Cutting a nine-site piece of the triangular lattice into fragments: lower bounds in the Hubbard model

The sites, with one orbital each, lie on a triangular grid:

   1
 2   3   4       5
       6   7   8
         9

The 12 nearest-neighbour bonds are 1–2–3–4, 6–7–8, 1–3, 3–6, 4–6, 4–7, 5–8, 6–9 and 7–9. The Hamiltonian is H = −t Σ hᵢⱼ + U Σ nᵢ↑nᵢ↓, where hᵢⱼ = Σσ (c†ᵢσ cⱼσ + h.c.) hops along a bond. Here t = −1 and U = 3, so energies are in units of |t|.

We bound E₀, the lowest energy of this finite lattice model with nine electrons, using interacting pieces of at most five sites.

Bounds are rounded outwards (lower ones down, upper ones up), unless marked “about”. Gaps and percentages come from the printed numbers.

From above, the best determinant found gives −5.672 and a Lanczos vector of spin 1/2 over 15,876 determinants gives E₀ ≤ −6.693, with a hopping energy of −10.7. For a lower bound, put xᵢ = nᵢ − 1 and qᵢ = xᵢ²/2. Since Σxᵢ = 0, the on-site terms equal 3Σqᵢ, and any multiple μΣxᵢ can be subtracted. If H is cut into pieces, E₀ is at least the sum of their lowest eigenvalues, each taken over all electron numbers N and spins S (Anderson's bound).

Start with the bonds. Each term is shared equally among those of the 12 pieces that contain it. Here μ = 0. Like pieces share a row.

piece | how many | N, S | energy ≥
h₁₂ + (3/2)(q₁ + q₂) | 1 | 2, 0 | −1.3861
h₁₃ + (3/2)q₁ + (3/4)q₃ | 5 | 2, 0 | −1.5151
h₃₄ + (3/4)q₃ + q₄ | 3 | 2, 0 | −1.6098
h₃₆ + (3/4)(q₃ + q₆) | 2 | 2, 0 | −1.6599
h₅₈ + 3q₅ + (3/2)q₈ | 1 | 2, 0 | −1.1697

So E₀ ≥ −1.3861 − 5×1.5151 − 3×1.6098 − 2×1.6599 − 1.1697 = −18.2805. The pieces' ground states disagree: ⟨q₈⟩ is 0.127 in {5, 8} but 0.182 in {7, 8} (the symmetry-averaged trial state has 0.143). Moving a little of a term to the piece where it contributes the higher energy raises the sum.

The next table tunes the shares, then adds a free-electron piece that spans the whole graph (its minimum is −Σ|one-electron levels|), and then lets overlapping pieces trade terms Sᵢ·Sⱼ, xᵢxⱼ and longer hops that cancel in the sum. Each entry has its own tuned μ. A piece that lies inside a larger one is dropped.

pieces | how many | sites in each | equal | tuned | free piece | trades | gap/hopping energy | seconds
bonds | 12 | 2 | −18.281 | −18.182 | −10.361 | −10.361 | 34% | 1.4
stars (a site and its neighbours) | 4 | 3–5 | −7.684 | −7.250 | −7.250 | −7.130 | 4.1% | 3.0
connected triples | 17 | 3 | −11.834 | −8.730 | −8.103 | −8.019 | 12% | 3.9
connected sets of four | 23 | 4 | −11.389 | −7.587 | −7.577 | −7.355 | 6.2% | 12

For the stars, the three steps remove 44%, 0% and 12% of the equal shares' gap. Without the free piece, the tuned bonds do worse than simply dropping U, which gives about −12.11.

Here is a whole certificate on the stars, with the shares from the column “tuned” rounded. Here μ = −0.6. A piece's slack is its mean in the trial state less its bound.

piece | copies | N, S | energy ≥ | slack
h₁₂ + h₁₃ + h₂₃ + 0.15(h₃₄ + h₃₆) + 3(q₁ + q₂) + 1.4q₃ + 0.15q₄ + 0.05q₆ + 0.6(x₁ + x₂) + 0.45x₃ | 1 | 5, 1/2 | −1.904 | 0.095
0.85(h₃₄ + h₃₆) + 0.9h₄₆ + 0.8h₄₇ + 0.7h₆₇ + 0.75h₆₉ + 0.55h₇₉ + 1.6q₃ + 2.65q₄ + 2.6q₆ + 1.2q₇ + 2.05q₉ + 0.15x₃ + 0.6x₄ + 0.5x₆ + 0.3x₇ + 0.35x₉ | 1 | 5, 1/2 | −3.001 | 0.237
0.1h₄₆ + 0.2h₄₇ + 0.3h₆₇ + 0.25(h₆₉ + h₇₈) + 0.45h₇₉ + 0.2q₄ + 0.35q₆ + 1.45q₇ + 0.25q₈ + 0.95q₉ + 0.1x₆ + 0.15x₇ − 0.1x₈ + 0.25x₉ | 1 | 5, 1/2 | −0.876 | 0.117
h₅₈ + 0.75h₇₈ + 3q₅ + 0.35q₇ + 2.75q₈ + 0.6x₅ + 0.15x₇ + 0.7x₈ | 1 | 2, 0 | −1.491 | 0.130

So E₀ ≥ −1.904 − 3.001 − 0.876 − 1.491 = −7.272. The slacks add up to 0.579, which is this certificate's gap, and 41% of that lies in the piece on {3, 4, 6, 7, 9}. The best entry in the table of all the cuts gives −7.130 ≤ E₀ ≤ −6.693.